Is there a complete gap above band 3 of a square lattice with plane group p4mm?

An atom in the infinite continuum has H = −∇² + V with

V = −1.5 (cos x + cos y) − 1.5 cos x cos y + 0.8 (cos 2x + cos 2y).

Lengths are in units of a/2π and energies of (2πħ/a)²/2m, for a square of side a. Reciprocal vectors G = (h, j) have integer entries, and |G|² = h² + j². Bound Δ = min E₄(k) − max E₃(k), over the whole Brillouin zone of the primitive cell.

Bounds are rounded outwards (lower ones down, upper ones up), and squared distances are rounded up. Percentages and bounds on Δ come from the printed numbers, unless marked “before rounding” or “by slope”.

Term by term V ≥ −(1.5×2 + 1.5×1 + 0.8×2) = −6.1, and subdividing the cell proves V ≥ v = −2.93. Treated as separate oscillators (uncertified), the wells give no gap above band 3, to the digits shown.

well at (in units of π) | per primitive cell | V | curvatures κ | quanta √(2κ) | lowest level
(0.16, 0.16) | 4 | −2.92 | 0.377, 1.04 | 0.868, 1.44 | −1.77

Symmetry and time reversal leave 1/8 of the zone, a triangle with corners Γ = (0, 0), X = (1/2, 0) and M = (1/2, 1/2), where |k|² ≤ 1/2. Plane waves up to a cutoff give upper bounds. On the rest H(k) ≥ d(G) = (|G| − |k|max)² − 2.93. If every d exceeds 0.9, subtracting Σ V|G⟩⟨G|V/(d − 0.9) over them (Schur) gives a lower matrix, whose levels below 0.9 are lower bounds at every k. Where a coarse search puts the edges, the two matrices give:

G² up to | waves | least d | E₃ at X | E₄ at M
2 | 9 | (√4 − 0.707)² − 2.93 ≈ −1.3 | ≤ 0.128, no lower bound | ≤ 1.159, no lower bound
5 | 21 | (√8 − 0.707)² − 2.93 ≈ 1.6 | [−0.565, −0.330] | [0.049, 0.695]
13 | 45 | (√16 − 0.707)² − 2.93 ≈ 7.9 | [−0.3619, −0.3591] | [0.5794, 0.5848]
29 | 97 | (√32 − 0.707)² − 2.93 ≈ 21.6 | [−0.360488, −0.360486] | [0.581278, 0.581284]

With 97 waves, the symmetry points and corners show that Δ ≤ 0.582 + 0.361 = 0.943:

k | levels for V = 0 | lower bands, roughly | E₃ | E₄
Γ | 0, 1 (×4) | −1.77, −0.37 | [−0.374, −0.373] | [0.790, 0.791]
X | 1/4 (×2), 5/4 (×4) | −1.77, −0.43 | [−0.361, −0.360] | [0.695, 0.696]
M | 1/2 (×4) | −1.76, −0.41 | [−0.413, −0.412] | [0.581, 0.582]

In between, use that H(k) − |k|² is affine in k. Cut the domain into six cells and freeze the three lowest states of each centre. Their top Ritz value is at least E₃ and convex in k, so the corners prove E₃ ≤ −0.310:

corners | top Ritz value there
Γ, (1/4, 0), (1/8, 1/8) | −0.333, −0.346, −0.363
(1/8, 1/8), (1/4, 0), (1/4, 1/4) | −0.365, −0.327, −0.358
(1/4, 0), X, (1/4, 1/4) | −0.342, −0.310, −0.319
(1/4, 1/4), (3/8, 1/8), (1/2, 1/4) | −0.362, −0.355, −0.365
(1/4, 1/4), (1/2, 1/4), M | −0.333, −0.365, −0.349
(3/8, 1/8), X, (1/2, 1/4) | −0.362, −0.321, −0.350

For E₄, cut the domain afresh, and in each cell add to the lower matrix a large multiple of the projector on the centre's three lowest states. That has rank three, so the least eigenvalue μ is still at most E₄. For any point c, μ − |k − c|² is concave in k, so its least value at the corners bounds the whole cell. With rounded entries this gives E₄ ≥ 0.575:

corners | μ there | c | squared distance to c | least difference
Γ, X, (1/4, 1/4) | 0.714, 0.623, 0.659 | (0.34, 0.02) | 0.116, 0.026, 0.061 | 0.597
(1/4, 1/4), X, (1/2, 1/4) | 0.645, 0.662, 0.620 | (0.43, 0.21) | 0.034, 0.049, 0.007 | 0.611
(1/4, 1/4), (1/2, 1/4), (3/8, 3/8) | 0.666, 0.615, 0.603 | (0.41, 0.34) | 0.034, 0.017, 0.003 | 0.598
(3/8, 3/8), (1/2, 1/4), (1/2, 3/8) | 0.601, 0.625, 0.592 | (0.47, 0.38) | 0.010, 0.018, 0.001 | 0.591
(3/8, 3/8), (1/2, 3/8), (7/16, 7/16) | 0.606, 0.591, 0.586 | (0.45, 0.43) | 0.009, 0.006, 0.001 | 0.585
(7/16, 7/16), (1/2, 3/8), M | 0.586, 0.591, 0.576 | M | 0.008, 0.016, 0 | 0.575

Conversely, E₃ ≥ −0.360488 at X and E₄ ≤ 0.581284 at M, so Δ ≤ 0.941772. The slack is the distance to that, as a share of its size. Now bisect the worst cell repeatedly, each half keeping its parent's bound if that is better. Here the corner values and distances aren't rounded. For comparison, the last column uses only that √(E + 2.93) has slope at most 1 in k, with at least as many cells.

cells | max E₃ ≤ | min E₄ ≥ | Δ ≥ | slack | time | Δ ≥, by slope
1 + 1 | −0.108 | 0.386 | 0.494 | 48% | 10 ms | −1.544
6 + 6 | −0.310 | 0.576 | 0.886 | 5.9% | 66 ms | −0.223
24 + 24 | −0.3556 | 0.5812 | 0.9368 | 0.53% | 0.3 s | 0.415
100 + 24 | −0.360463 | 0.581278 | 0.941741 | 0.0033% | 0.5 s | 0.725

So 0.941741 ≤ Δ ≤ 0.941772, and the gap is complete. Before rounding, the cutoff's uncertainty in the two levels behind the upper bound makes up 20% of this interval. Discarding the cells whose bounds rule them out puts the maximum within 0.045 of X and the minimum within 0.004 of M, up to symmetry, so the gap is indirect.

The same proof at other depths gives:

V scaled by | max E₃ | min E₄ | Δ
0.25 | [0.928, 0.930] | [0.732, 0.733] | [−0.198, −0.195]
0.5 | [0.546, 0.548] | [0.838, 0.839] | [0.290, 0.293]
0.75 | [0.113, 0.115] | [0.785, 0.786] | [0.670, 0.673]
1 | [−0.360488, −0.360463] | [0.581278, 0.581284] | [0.941741, 0.941772]

The gap opens between 0.25 and 0.5 times this depth.